Sum-rule bounds on the π polarizability of [NH₂CHCHCHOH]⁺

C₃H₆NO⁺ is the planar all-trans zigzag NH₂–CH–CH–CH–OH, numbered 1 to 5 in that order. Its chain bonds lie in the yz plane at ±30° to +y, with the even atoms towards +z, and all its angles are 120°, with the zigzag continued by the H on O5. It has N1–C2 = 1.32, C2–C3 = 1.41, C3–C4 = 1.38, C4–O5 = 1.30, N–H = 1.01, C–H = 1.09 and O–H = 0.97 Å. Ĥ is the Coulomb Hamiltonian of 6 π electrons (32 more are frozen) in 5 orbitals: π₁² π₂² π₃² of Hartree–Fock (RHF) in cc-pVDZ, and the 2 virtual π combinations closest to the STO-3G space. Its rounded integrals define a finite-basis problem, not the continuum one. Energies are in Eh, with totals counted from E(RHF) = −246.193 Eh. The Fock levels are π₁ −0.788 (69% on O5), π₂ −0.722 (59% on N1), π₃ −0.540 (50% on C3), π₄ −0.046 (40% on C2) and π₅ 0.155 (39% on C3). Percentages are uncertified weights of orbitals on atoms and, below, of vectors in excitations i → a of the RHF determinant (only the largest are listed).

ψ is the lowest of 50 ¹A′ states (in Cs). An excited state n, at ω above it, has strength s = |⟨n|Y|ψ⟩|², where Y sums the electrons' coordinates. Bound α_yy = 2Σs/ω, and likewise α_zz, in atomic units, from the sums m_k = Σsωᵏ, which are expectation values in ψ, and a sharp floor under ω. Bounds are rounded outwards. Widths are taken from the printed bounds; other table entries, intermediate steps and diagnostics use unrounded values.

Y takes ψ into 49 excited ¹A′ states, as 85% π₃ → π₄. The lowest (87% π₃ → π₄) has ω ≥ Δ = 0.254. Both ψ and Δ come from an untimed diagonalization, and are then verified. The sums are m₀ = 6.87427, m₁ = 1.85664, m₂ = 0.541439 and m₃ = 0.187889. Putting every ω at Δ gives Unsöld's α_yy ≤ 2m₀/Δ = 13.749/0.254 ≈ 54.2. The mean is a₁ = m₁/m₀ = 0.27008, so by convexity α_yy ≥ 13.749/0.27008 ≈ 50.9. With the variance b₁² = m₂/m₀ − a₁² ≈ 0.005817, the worst case is a 2×2 matrix with elements a₁, b₁ and a* that has one level at Δ. That needs a* = 0.254 + 0.005817/(0.27008 − 0.254) ≈ 0.616, so α_yy ≤ 13.749/(0.27008 − 0.005817/0.6157) ≈ 52.8. From m₃ the true element is a₂ ≈ 0.7715, and 13.749/(0.27008 − 0.005817/0.7715) ≈ 52.36 is a lower bound again. In general the sums through m_2k fix k Lanczos steps, and α_yy = 2m₀/(a₁ − b₁²/(a₂ − b₂²/…)). As the derivatives of 1/ω alternate in sign, this is too low when cut off after a_k (Gauss), and too high when closed by the a* that puts a pole at Δ (Radau):
k | a_k | b_k | a* | α_yy ≥ | ≤ | width/middle
1 | 0.2701 | 0.07627 | 0.6157 | 50.9 | 52.8 | 3.7%
2 | 0.7715 | 0.2917 | 0.8000 | 52.36 | 52.61 | 0.48%
3 | 1.005 | 0.3726 | 0.9322 | 52.552 | 52.590 | 0.072%
4 | 1.224 | 0.3687 | 0.7198 | 52.5797 | 52.5856 | 0.011%

The 4 steps take 0.4 ms. At k = 2, Gauss puts the rounded strengths 6.725 at 0.259 and 0.149 at 0.783, and Radau 6.503 at 0.254, 0.343 at 0.506 and 0.029 at 1.081. The uncertified spectrum's main lines are 6.49 at 0.254 (87% π₃ → π₄), 0.102 at 0.469 (78% π₁ → π₄) and 0.124 at 0.532 (51% π₂ → π₅). Radau's pole at Δ gives 97% of its bound, and the real level 97% of α_yy. The upper side has 10% of the unrounded slack. The oscillator strengths sum to 2m₁ = 3.71, against 6 active electrons.

Z takes ψ into 49 excited ¹A′ states, as 25% π₂ → π₄, 23% π₁ → π₅ and 20% π₃ → π₅. The lowest (87% π₃ → π₄) has ω ≥ Δ = 0.254. Here m₀ = 1.200, so α_zz ≤ 2.400/0.254 ≈ 9.45, and then:
k | a_k | b_k | a* | α_zz ≥ | ≤ | width/middle
1 | 0.5228 | 0.1339 | 0.3207 | 4.59 | 5.15 | 11%
2 | 0.7143 | 0.3287 | 0.5285 | 4.822 | 4.922 | 2.1%
3 | 0.9480 | 0.4085 | 0.6517 | 4.868 | 4.892 | 0.49%
4 | 1.166 | 0.4519 | 0.6509 | 4.8792 | 4.8843 | 0.10%

By each table's last row, the difference α_yy − α_zz lies in [47.6954, 47.7064], and its sign is settled at k = 1. At a frequency ν < 0.254, 2/ω becomes 1/(ω − ν) + 1/(ω + ν). At k = 4, the ν² coefficient of α_yy lies in [796.16, 797.15], and α_yy(ν) in:
ν | k = 1 | k = 2 | k = 4
0.076 | [55.2, 57.9] | [57.27, 57.68] | [57.626, 57.640]
0.15 | [73.6, 80.6] | [78.6, 80.2] | [79.967, 80.054]
0.23 | [185, 289] | [248, 287] | [280.2, 285.1]

Changing C4–O5 from 1.30 Å, with new orbitals:
C4–O5 | Δ | m₀ | a₁ | b₁ | α_yy at k = 1 | at k = 4
1.10 Å | 0.264 | 6.725 | 0.2910 | 0.100 | [46.2, 48.9] | [48.7083, 48.7158]
1.40 Å | 0.256 | 6.610 | 0.2715 | 0.0746 | [48.6, 50.4] | [50.1855, 50.1921]
1.60 Å | 0.268 | 5.888 | 0.2855 | 0.0773 | [41.2, 42.8] | [42.5641, 42.5691]

So α_yy is higher at 1.30 Å than at any other value shown.